A four-state model of the spatial extent of phospholide, bounded by hand

Phospholide, C₄H₄P⁻, is the planar ring P–CH–CH–CH–CH, numbered 1 to 5 in that order. The ring atoms lie on a circle in the yz plane, with z pointing from its centre to P1 and numbers increasing from +z towards +y, and outside bonds are radial. Its bonds, and their symmetric copies, are P1–C2 = 1.77, C2–C3 = 1.41, C3–C4 = 1.41 and C–H = 1.09 Å. Take the Coulomb Hamiltonian Ĥ of 6 π electrons (38 more are frozen) in 5 orbitals: π₁² π₂² π₃² of Hartree–Fock (RHF) in cc-pVDZ, and the 2 virtual π combinations closest to the STO-3G space. A is the spatial extent, Σr² over the 6 active electrons, about the centre of nuclear charge (in a₀²).

Keep only the RHF determinant Φ and the normalized parts π₂² → π₄² of ĤΦ, π₂ → π₅ of AΦ and π₃² → π₄² of ĤΦ. In that order, rounding defines a finite model. With rows separated by semicolons, the energy above Φ's, in 0.01 Eh, is
H = [0, 7, 0, 6; 7, 68, −8, 2; 0, −8, 46, 0; 6, 2, 0, 64],
and A = 65.488 + 0.1B, with
B = [0, 0, 6, 0; 0, −30, 0, 0; 6, 0, −12, 0; 0, 0, 0, −50].
Enclose ⟨B⟩ in the lowest eigenvector ψ of H, whose eigenvalue is E₀. Bounds are rounded outwards.

The bounds on s² and 2sΔ, and the second proof's energy U, are rounded up before they are used. Widths and the percentage come from the printed numbers.

Without its first row and column, H has Gershgorin discs that start at 68 − 8 − 2 = 58, 46 − 8 = 38 and 64 − 2 = 62. By interlacing, its second eigenvalue is at least β = 38. The discs of B give −50 ≤ B ≤ 6. A trial vector with mean energy U and variance σ² is within an angle of ψ whose sine s obeys s² ≤ σ²/(σ² + (β − U)²). If B has mean b and variance Δ² in it, splitting ψ along and across it gives b − 2sΔ − s²(b + 50) ≤ ⟨B⟩ ≤ b + 2sΔ + s²(6 − b).

Φ itself has U = b = 0, σ² = 7² + 6² = 85 and Δ² = 6² = 36. So s² ≤ 85/(85 + 38²) ≈ 0.0556, 2sΔ ≤ 2.83, and ⟨B⟩ lies in [−5.7, 3.2].

First-order perturbation theory gives (1, −7/68, 0/46, −6/64), and 20 times that rounds to v = (20, −2, 0, −2). Then v·v = 408, Hv = (−26, 0, 16, −12) and Bv = (0, 60, 120, 100), so U = −496/408 ≈ −1.21569, σ² = 1076/408 − U² ≈ 1.1594, b = −320/408 ≈ −0.784 and Δ² = 28000/408 − b² ≈ 68.01. So s² ≤ 1.1594/(1.1594 + 39.216²) ≈ 0.000754, 2sΔ ≤ 0.453, and ⟨B⟩ lies in [−1.28, −0.32].

Correcting each entry but the first by its residual over H_ii − U gives (20, −2 + 2.4/69.2, −16/47.2, −2 + 14.4/65.2), and 5 times that rounds to v = (100, −10, −2, −9). Then v·v = 10185, Hv = (−124, 18, −12, 4) and Bv = (−12, 300, 624, 450), so U = −12592/10185 ≈ −1.2363279, σ² = 15860/10185 − U² ≈ 0.028685, b = −9498/10185 ≈ −0.933 and Δ² = 682020/10185 − b² ≈ 66.09. So s² ≤ 0.028685/(0.028685 + 39.236²) ≈ 1.87×10⁻⁵, 2sΔ ≤ 0.0704, and ⟨B⟩ lies in [−1.01, −0.86].

A second proof needs no gap. If H + λB − L is positive, its mean in ψ gives λ⟨B⟩ ≥ L − E₀ ≥ L − U, with U = −1.23632 from the last v. Each L is just under the lowest eigenvalue of H + λB, found numerically, at the best of 12 round λ of each sign. For λ = 0.02 and L = −1.25518 that matrix is [1.25518, 7, 0.12, 6; 7, 68.65518, −8, 2; 0.12, −8, 47.01518, 0; 6, 2, 0, 64.25518]. Eliminating from the last row up, exactly but shown rounded, leaves [0.694914, 6.813245, 0.12; 6.813245, 68.592928, −8; 0.12, −8, 47.01518], then [0.694608, 6.833664; 6.833664, 67.231666], and finally 0.694608 − 6.833664²/67.231666 ≈ 1×10⁻⁵. All pivots are positive, so ⟨B⟩ ≥ (−1.25518 + 1.23632)/0.02 = −0.943.

For λ = −0.02 and L = −1.21959 that matrix is [1.21959, 7, −0.12, 6; 7, 69.81959, −8, 2; −0.12, −8, 47.45959, 0; 6, 2, 0, 66.21959]. Eliminating from the last row up, exactly but shown rounded, leaves [0.675944, 6.818785, −0.12; 6.818785, 69.759185, −8; −0.12, −8, 47.45959], then [0.675641, 6.798557; 6.798557, 68.410669], and finally 0.675641 − 6.798557²/68.410669 ≈ 1×10⁻⁵. All pivots are positive, so ⟨B⟩ ≤ (−1.21959 + 1.23632)/(−0.02) = −0.8365.

The second proof's interval is 1.4 times narrower than the first proof's best. Together they put ⟨B⟩ in [−0.943, −0.86], and this model's ⟨A⟩ in [65.3937, 65.402] a₀². Diagonalization (uncertified) gives E₀ = −1.23686, a second eigenvalue of 43.5 against β = 38, and ⟨B⟩ = −0.890, of whose size the width is 9.3%. With all ¹A₁ states of these orbitals, ⟨A⟩ would be 65.34; the bounds cover neither the truncation nor the rounding.